Ground-state bootstrap of a double well coupled to two harmonic modes

On the whole of ℝ³, with ħ = 1, H = ½(p_x² + p_y² + p_z²) + V and
  V = 0.5(x² − 1)² − 0.1x + 0.5(y − x)² + 0.5(z − x²)².
Bound the ground energy E₀ on both sides.

Bounds, including derived ones, are rounded outwards (lower ones down, upper ones up). Widths, growth factors and percentages come from the printed numbers, and keep two significant digits.

Expanded, V = x⁴ − x²z − 0.5x² − xy + 0.5y² + 0.5z² − 0.1x + 0.5. The partial derivatives of V are
  V_x = 4x³ − 2xz − x − y − 0.1
  V_y = −x + y
  V_z = −x² + z
Stationarity, ⟨[H, O]⟩ = 0, gives
  O = xp_x: ⟨p_x²⟩ = 4⟨x⁴⟩ − 2⟨x²z⟩ − ⟨x²⟩ − ⟨xy⟩ − 0.1⟨x⟩
  O = yp_y: ⟨p_y²⟩ = −⟨xy⟩ + ⟨y²⟩
  O = zp_z: ⟨p_z²⟩ = −⟨x²z⟩ + ⟨z²⟩
  O = p_x: 4⟨x³⟩ − 2⟨xz⟩ − ⟨x⟩ − ⟨y⟩ − 0.1 = 0
  O = p_y: −⟨x⟩ + ⟨y⟩ = 0
So E₀ = ⟨ε⟩, with ε = 3x⁴ − 2.5x²z − x² − 2xy + y² + z² − 0.15x + 0.5.

Every state has ⟨O†O⟩ ≥ 0, and the ground state also has ⟨O†[H, O]⟩ ≥ 0, as O cannot lower its energy. For O = ∂_x + W, with a polynomial W, these are ⟨P⟩ ≥ 0 and ⟨N⟩ ≥ 0, where
  P = xV_x + W² − W_x, N = ½V_xx − 2WV_x + 0.5|∇W|², and likewise in the other variables.

From below:
  O = ∂_x − 0.09 + 0.87x − 0.58y − 0.02z + 0.1x²: P₁ = 4.01x⁴ + 0.174x³ − 0.116x²y − 2.004x²z − 0.2611x² − 2.0092xy − 0.0348xz + 0.3364y² + 0.0232yz + 0.0004z² − 0.4566x + 0.1044y + 0.0036z − 0.8619
  O = ∂_y − 0.06 − 0.58x + 0.79y − 0.01z + 0.06x²: P₂ = 0.0036x⁴ − 0.0696x³ + 0.0948x²y − 0.0012x²z + 0.3292x² − 1.9164xy + 0.0116xz + 1.6241y² − 0.0158yz + 0.0001z² + 0.0696x − 0.0948y + 0.0012z − 0.7864
  O = ∂_z + 0.01x − 0.01y + 0.98z − 0.98x²: P₃ = 0.9604x⁴ − 0.0196x³ + 0.0196x²y − 2.9208x²z + 0.0001x² − 0.0002xy + 0.0196xz + 0.0001y² − 0.0196yz + 1.9604z² − 0.98
  ε − 0.5P₁ − 0.5P₂ − 0.5P₃ = 0.513x⁴ − 0.0424x³ + 0.0008x²y − 0.037x²z − 1.0341x² − 0.0371xy + 0.0018xz + 0.0197y² + 0.0061yz + 0.01955z² + 0.0435x − 0.0048y − 0.0024z + 1.81415
This equals 1.23 + vᵀGv, where the positive pivots of G's Gaussian elimination show that it is a sum of squares:
  v = (z, y, x², x, 1), G = [0.01955, 0.00305, −0.0185, 0.0009, −0.0012; 0.00305, 0.0197, 0.0004, −0.01855, −0.0024; −0.0185, 0.0004, 0.513, −0.0212, −0.53; 0.0009, −0.01855, −0.0212, 0.0259, 0.02175; −0.0012, −0.0024, −0.53, 0.02175, 0.58415], pivots ≈ 0.020, 0.019, 0.49, 0.0071, 0.014
Hence E₀ ≥ 1.23.

Give weight 1 to x and weight 2 to y, z and each momentum. Both conditions, for all O up to a total weight, and stationarity, for products of two such O, form a semidefinite program in the moments. Its least and greatest ⟨H⟩ bound E₀, and its duals are checked exactly. The width between the bounds is relative to the zero-point energy, E₀ − min V ≈ 1.92.

constraints | free moments | lower | upper | width | seconds
⟨V⟩ with position moments only | 13 | −0.1013 | none | — | 0.01
weight 2, without ⟨O†[H, O]⟩ ≥ 0 | 9 | 1.27 | none | — | 0.02
weight 2 (8 operators) | 10 | 1.27 | 2.19 | 0.48 | 0.04
weight 3 (14 operators) | 28 | 1.804 | 1.97 | 0.086 | 0.09
weight 4 (35 operators) | 60 | 1.821373 | 1.82166 | 1.5×10⁻⁴ | 0.9
weight 5 (56 operators) | 136 | 1.8214608 | 1.8214709 | 5.3×10⁻⁶ | 5
weight 6 (112 operators) | 221 | 1.82146503 | 1.82146505 | 1.0×10⁻⁸ | 60

Trial states give E₀ ≤ 1.95 (Hartree product) and E₀ ≤ 1.82146510 (24 oscillator states a variable). The bootstrap's upper bound passes the first at weight 4.

With constraints left out at weight 4, each bound's distance from the opposite end of the best interval, [1.82146503, 1.82146505], grows by the factor in brackets:

restriction | lower | upper
no O above weight 2 mixes variables | 1.792 (×320) | 1.94 (×610)
⟨O†O⟩ only without momenta | 1.58 (×2600) | 1.8277 (×32)
⟨O†[H, O]⟩ ≥ 0 only to weight 3, stationarity kept | 1.8148 (×72) | 1.97 (×760)
no O of weight 4 acts on x | 1.809 (×140) | 1.907 (×440)
no O of weight 4 acts on z | 1.8204 (×12) | 1.8257 (×22)

The same constraints bound other means. The further columns are uncertified.

mean of | certified at weight 4 | a loose optimum at weight 2, without ⟨O†[H, O]⟩ ≥ 0 | Hartree product state
x | [0.1183, 0.1198] | 0.018 | 0.12
y | [0.1183, 0.1198] | 0.018 | 0.12
z | [0.47530, 0.47621] | 1.07 | 0.38
x² | [0.47530, 0.47621] | 1.07 | 0.38
y² | [0.70274, 0.70359] | 1.18 | 0.51
z² | [0.78721, 0.78788] | 1.65 | 0.64
xy | [0.25596, 0.25686] | 0.78 | 0.014
yz | [0.08305, 0.08362] | 0.043 | 0.045
xz | [0.09093, 0.09153] | 0.047 | 0.045

The variance of x is at least 0.46, so the dipole sum rule makes its polarizability at least 4 × 0.46² ≥ 0.846. A Gaussian with variances 0.33, 0.5 and 0.5, centred at (0.08, 0.08, 0.33), gives E₀ ≤ 1.983, above the best upper bound by 8.4% of the zero-point energy. The harmonic approximation min V + ½Σω, with min V ≈ −0.101 and ω ≈ 0.65, 1, 3.17, gives 2.309, which is provably too high.